The three lowest ¹Pᵉ levels of He, with all forces screened at κ = 0.005

Two electrons move in continuous space around a fixed nucleus of charge 2. In atomic units,
H = p₁²/2 + p₂²/2 − 2exp(−0.005r₁)/r₁ − 2exp(−0.005r₂)/r₂ + exp(−0.005r₁₂)/r₁₂.
The ¹Pᵉ sector has L = 1, even parity and symmetry in the positions of 1 and 2. It has no s orbitals, so its continuum starts at E∞, the screened 2p energy of He⁺. Enclose its lowest levels E₁ ≤ E₂ ≤ E₃, relative to the binding energies Bₖ = E∞ − Eₖ, taking the bound on E₄ from a homotopy.

Bounds and the final ranges are rounded outwards (lower ends down, upper ends up), but Ritz values along the path to the nearest. Gaps, shortfalls and margins come from the printed numbers, unless stated otherwise.

The start. Dropping exp(−0.005r₁₂)/r₁₂ leaves H(0), two electrons in −2exp(−0.005r)/r. Counting nodes in interval arithmetic gives −0.4900621912 ≤ E∞ ≤ −0.4900621911. Every other orbital with l ≥ 1 lies above −0.22, and twice that exceeds E∞, so below E∞ one electron stays in 2p. Screening raises a level by between 0 and 0.01:
orbital | Coulomb | screened ≥ | Coulomb + 0.01
3p | −0.222222 | −0.212378 | −0.212222
4p | −0.125000 | −0.115284 | −0.115000
5p | −0.080000 | −0.070443 | −0.070000
6p | −0.055556 | −0.046190 | −0.045556
7p | −0.040816 | −0.031669 | −0.030816
8p | −0.031250 | −0.022347 | −0.021250
9p | −0.024691 | −0.016057 | −0.014691
10p | −0.020000 | −0.011653 | −0.010000
11p | −0.016529 | −0.008489 | −0.006529
12p | −0.013889 | −0.006170 | −0.003889
13p | −0.011834 | −0.004450 | −0.001834
Adding E∞, the lowest ¹Pᵉ levels of H(0) are at least −0.70245 (2p3p), −0.60535 (2p4p), −0.56051 (2p5p), −0.53626 (2p6p), −0.52174 (2p7p), −0.51241 (2p8p), −0.50612 (2p9p), −0.50172 (2p10p), −0.49856 (2p11p), −0.49624 (2p12p) and −0.49452 (2p13p).

The homotopy. H(t) = H(0) + t exp(−0.005r₁₂)/r₁₂ increases with t, so a lower bound on a level holds for all later t. Each step picks a t at which level j is still under the known bound ρ on level j + 1, and bounds level j by Temple's inequality, Eⱼ ≥ ⟨H⟩ − σ²/(ρ − ⟨H⟩), for a function of 117 terms with variance σ². It starts from H(0)'s level 10, and rounds each bound down:
t | known | ⟨H(t)⟩ | σ² | new
0.225 | E₁₀ ≥ −0.49624 | −0.496298 | 2.46e-9 | E₉ ≥ −0.49635
0.435 | E₉ ≥ −0.49635 | −0.496445 | 6.09e-9 | E₈ ≥ −0.49651
0.64 | E₈ ≥ −0.49651 | −0.496588 | 8.53e-9 | E₇ ≥ −0.4967
0.835 | E₇ ≥ −0.4967 | −0.496791 | 9.19e-9 | E₆ ≥ −0.4969
1 | E₆ ≥ −0.4969 | −0.497405 | 8.93e-9 | E₅ ≥ −0.49743
1 | E₅ ≥ −0.49743 | −0.501754 | 1.94e-7 | E₄ ≥ −0.5018
So the index falls from 10 to 4, and that level's Ritz value at t = 1 is −0.50180.

The lowest Ritz values along the path, in the homotopy's space of 117 terms:
t | E₁ | E₂ | E₃ | E₄ | E₅
0 | −0.70244 | −0.60534 | −0.56050 | −0.53625 | −0.52173
0.25 | −0.66433 | −0.58204 | −0.54530 | −0.52576 | −0.51420
0.5 | −0.62869 | −0.56087 | −0.53171 | −0.51650 | −0.50761
0.75 | −0.59565 | −0.54192 | −0.51979 | −0.50850 | −0.50201
1 | −0.56541 | −0.52532 | −0.50960 | −0.50180 | −0.49741

Temple and Lehmann. Take the bound on E₄ as ρ = −0.5018. No level lies between E₃ and ρ, so (H − E₃)(H + 0.5018) ≥ 0. Any ψ with ⟨H⟩ < −0.5018 and variance σ² then gives E₃ ≥ ⟨H⟩ − σ²/(−0.5018 − ⟨H⟩). Temple's bound uses the third Rayleigh–Ritz function, and Lehmann's the function that maximizes the right-hand side, among
ψ = AP(Ω) exp(−r₁ − 0.26r₂) + AP(Ω − 2) exp(−1.5r₁ − 1.5r₂) + (1 ↔ 2),
where wⱼ = xⱼ + iyⱼ, A = w₁z₂ − z₁w₂, and each P(n) is any polynomial of degree n in r₁, r₂, r₁₂ (absent for n < 0). The table gives the Ritz upper bound, that function's variance, the two lower bounds, and the gap from Lehmann to Ritz.
Ω | terms | Ritz | σ² | Temple | Lehmann | gap/B₃ | seconds
1 | 4 | −0.169 | 0.0456 | – | – | – | 0.09
2 | 10 | −0.485 | 0.00707 | – | – | – | 0.1
3 | 21 | −0.5091 | 6.71e-5 | −0.5183 | −0.5112 | 0.11 | 0.5
4 | 38 | −0.50955 | 1.55e-5 | −0.5116 | −0.50970 | 0.0077 | 0.8
5 | 63 | −0.509597 | 6.58e-7 | −0.509682 | −0.509609 | 6.1e-4 | 2
6 | 97 | −0.5095984 | 4.70e-8 | −0.5096045 | −0.5096001 | 8.7e-5 | 3
7 | 142 | −0.509598479 | 5.73e-9 | −0.50959922 | −0.50959870 | 1.1e-5 | 6
8 | 199 | −0.509598480 | 4.53e-10 | −0.509598539 | −0.509598501 | 1.1e-6 | 10
Up to Ω = 2 the Ritz value exceeds −0.5018, so no lower bound is given. At Ω = 3, by the unrounded values, Lehmann gives up about 9.1e-5 in ⟨H⟩ to cut σ² from 6.71e-5 to 1.55e-5. Interval arithmetic certifies −0.509598501 ≤ E₃ ≤ −0.509598480, and the upper bound gives the scale B₃ ≈ 0.01954.

A certificate of 10 terms:
ψ = (1 − 0.8r₂ − 0.21r₁₂ + 0.086r₂² + 0.0019r₁r₂ + 0.019r₂r₁₂ − 0.0019r₁r₁₂ + 0.006r₁₂² − 0.00048r₂r₁₂² − 0.00013r₂⁴) A exp(−r₁ − 0.26r₂) + (1 ↔ 2)
has ⟨H⟩ ≈ −0.50950 and σ² ≈ 1.01e-5. Subtracting 1.01e-5/0.0077 gives E₃ ≥ −0.5109, which is 0.067 B₃ short of the upper bound. Refitting without each term in turn, with unrounded coefficients, multiplies the shortfall by 3.2, 10, 4.7, 11, 1.0, 1.8, 1.0, 1.5, 2.8, 14.

Uncertified moments of three trial functions for E₃, where a cusp is the mean logarithmic slope of ψ/A at contact:
function | Ritz, Ω = 3 | Lehmann, Ω = 3 | Ritz, Ω = 8
⟨r₁⟩ = ⟨r₂⟩ | 14.73 | 14.47 | 16.48
⟨r₁₂⟩ | 27.14 | 26.62 | 30.61
⟨1/r₁₂⟩ | 0.04820 | 0.05041 | 0.04178
cusp in r₁ (Kato's value: −1) | −1.008 | −1.001 | −1.000

Level 2. The lower bound on E₃, rounded down, now serves as ρ = −0.5096, with
ψ = AP(Ω) exp(−r₁ − 0.33r₂) + AP(Ω − 2) exp(−1.5r₁ − 1.5r₂) + (1 ↔ 2).
Ω | terms | Ritz | σ² | Temple | Lehmann | gap/B₂ | seconds
1 | 4 | −0.502 | 0.00726 | – | – | – | 0.1
2 | 10 | −0.52501 | 5.54e-5 | −0.5287 | −0.5268 | 0.051 | 0.2
3 | 21 | −0.52530 | 6.96e-6 | −0.52575 | −0.52541 | 0.0031 | 0.5
4 | 38 | −0.525319 | 6.11e-7 | −0.525358 | −0.525332 | 3.7e-4 | 0.9
5 | 63 | −0.5253195 | 7.44e-8 | −0.5253243 | −0.5253218 | 6.5e-5 | 2
6 | 97 | −0.52531954 | 1.73e-8 | −0.5253207 | −0.52531997 | 1.2e-5 | 3
7 | 142 | −0.525319550 | 1.84e-9 | −0.52531967 | −0.525319592 | 1.2e-6 | 6
Up to Ω = 1 the Ritz value exceeds −0.5096, so no lower bound is given. So −0.525319592 ≤ E₂ ≤ −0.525319550, and the upper bound gives the scale B₂ ≈ 0.03526.

A certificate of 9 terms:
ψ = (r₂ + 0.5r₁₂ − 0.091r₁r₂ − 0.046r₂r₁₂ + 0.096r₁r₁₂ − 0.0097r₂³ + 0.0081r₁r₂² − 0.0084r₁r₂r₁₂) A exp(−r₁ − 0.33r₂) + (−1.5r₂r₁₂) A exp(−1.5r₁ − 1.5r₂) + (1 ↔ 2)
has ⟨H⟩ ≈ −0.525289 and σ² ≈ 6.91e-6. Subtracting 6.91e-6/0.015689 gives E₂ ≥ −0.52573, which is 0.012 B₂ short of the upper bound. Refitted without each term in turn, the shortfall grows by factors of 57, 7.8, 2.3, 5.2, 2.3, 96, 1.9, 2.0, 3.2.

Where the slack in E₂ is. By quadrature, each range of the larger distance holds these shares of the Ritz function's probability and variance:
max(r₁, r₂) | probability at Ω = 6 | σ² at Ω = 2 | σ² at Ω = 6
below 1 | < 0.1% | 0.3% | 9.9%
1 to 4 | 0.7% | 39.4% | 43.5%
4 to 20 | 61.5% | 51.9% | 41.8%
20 to 50 | 37.8% | 8.4% | 4.8%
above 50 | < 0.1% | < 0.1% | < 0.1%

Level 1. The lower bound on E₂, rounded down, now serves as ρ = −0.5254, with
ψ = AP(Ω) exp(−r₁ − 0.56r₂) + AP(Ω − 2) exp(−1.5r₁ − 1.5r₂) + (1 ↔ 2).
Ω | terms | Ritz | σ² | Temple | Lehmann | gap/B₁ | seconds
0 | 1 | −0.519 | 0.0172 | – | – | – | 0.06
1 | 4 | −0.562 | 0.00109 | −0.592 | −0.575 | 0.17 | 0.09
2 | 10 | −0.56519 | 9.83e-5 | −0.5677 | −0.56567 | 0.0064 | 0.2
3 | 21 | −0.565399 | 1.07e-5 | −0.56567 | −0.565423 | 3.2e-4 | 0.5
4 | 38 | −0.56541127 | 3.78e-7 | −0.5654208 | −0.56541208 | 1.1e-5 | 0.9
6 | 97 | −0.565411639 | 1.041e-9 | −0.565411666 | −0.565411653 | 1.9e-7 | 4
Up to Ω = 0 the Ritz value exceeds −0.5254, so no lower bound is given. At Ω = 2, by the unrounded values, Lehmann gives up about 3.6e-4 in ⟨H⟩ to cut σ² from 9.83e-5 to 3.25e-5. So −0.565411653 ≤ E₁ ≤ −0.565411639, and the upper bound gives the scale B₁ ≈ 0.07535.

A certificate of 8 terms:
ψ = (1 + 0.378r₁ + 0.0892r₂² − 0.115r₁r₂ + 0.0503r₂r₁₂ + 0.0813r₁r₁₂ − 0.00106r₂r₁₂² + 0.000455r₂⁴) A exp(−r₁ − 0.56r₂) + (1 ↔ 2)
has ⟨H⟩ ≈ −0.565355 and σ² ≈ 6.27e-6. Subtracting 6.27e-6/0.039955 gives E₁ ≥ −0.56552, which is 0.0014 B₁ short of the upper bound. Refitted without each term in turn, the shortfall grows by factors of 9.2, 5.6, 22, 12, 18, 12, 2.3, 5.4.

What mattered for E₁. With the space at Ω = 4 restricted in one way at a time, the unrounded bounds lie this far from the unrounded Ritz value at Ω = 6, in units of B₁:
restriction | terms | Ritz above | Lehmann below
full space | 38 | 4.8e-6 | 5.8e-6
without exp(−1.5r₁ − 1.5r₂) | 35 | 7.5e-6 | 1.0e-5
no r₁₂ in P | 17 | 0.011 | 0.092
even powers of r₁₂ in P | 24 | 1.8e-4 | 0.0070
P linear in r₁₂ | 28 | 2.2e-5 | 4.9e-4
P quadratic in r₁₂ | 34 | 5.0e-6 | 1.3e-5

What the starting level buys:
start at t = 0 | steps in t | E₄ ≥ | margin over E₃'s upper bound, in B₃
E₄ ≥ −0.53626 | none | −0.53626 | too low
E₅ ≥ −0.52174 | 0.35 | −0.52207 | too low
E₆ ≥ −0.51241 | 0.31, 0.61 | −0.51303 | too low
E₇ ≥ −0.50612 | 0.28, 0.55, 0.81 | −0.50694 | 0.14
E₈ ≥ −0.50172 | 0.255, 0.5, 0.735, 0.97 | −0.50267 | 0.35
E₉ ≥ −0.49856 | 0.24, 0.465, 0.685, 0.895, 1 | −0.50181 | 0.40
E₁₀ ≥ −0.49624 | 0.225, 0.435, 0.64, 0.835, 1, 1 | −0.5018 | 0.40
E₁₁ ≥ −0.49452 | 0.215, 0.415, 0.6, 0.785, 0.96, 1, 1 | −0.5018 | 0.40

What follows. One unit of energy is about 27.211 eV, and the approximate values come from the lower ends. The last 2 columns show how far each lower bound falls short of the best upper one, divided by that level's scale.
k | Bₖ | ≈ Bₖ in eV | H(0) | Lehmann
1 | 0.075349447 to 0.075349462 | 2.05 | 1.8 | 1.9e-7
2 | 0.035257358 to 0.035257401 | 0.959 | 2.3 | 1.2e-6
3 | 0.019536288 to 0.019536310 | 0.532 | 2.6 | 1.1e-6
The fourth ¹Pᵉ level is bound by at most 0.012.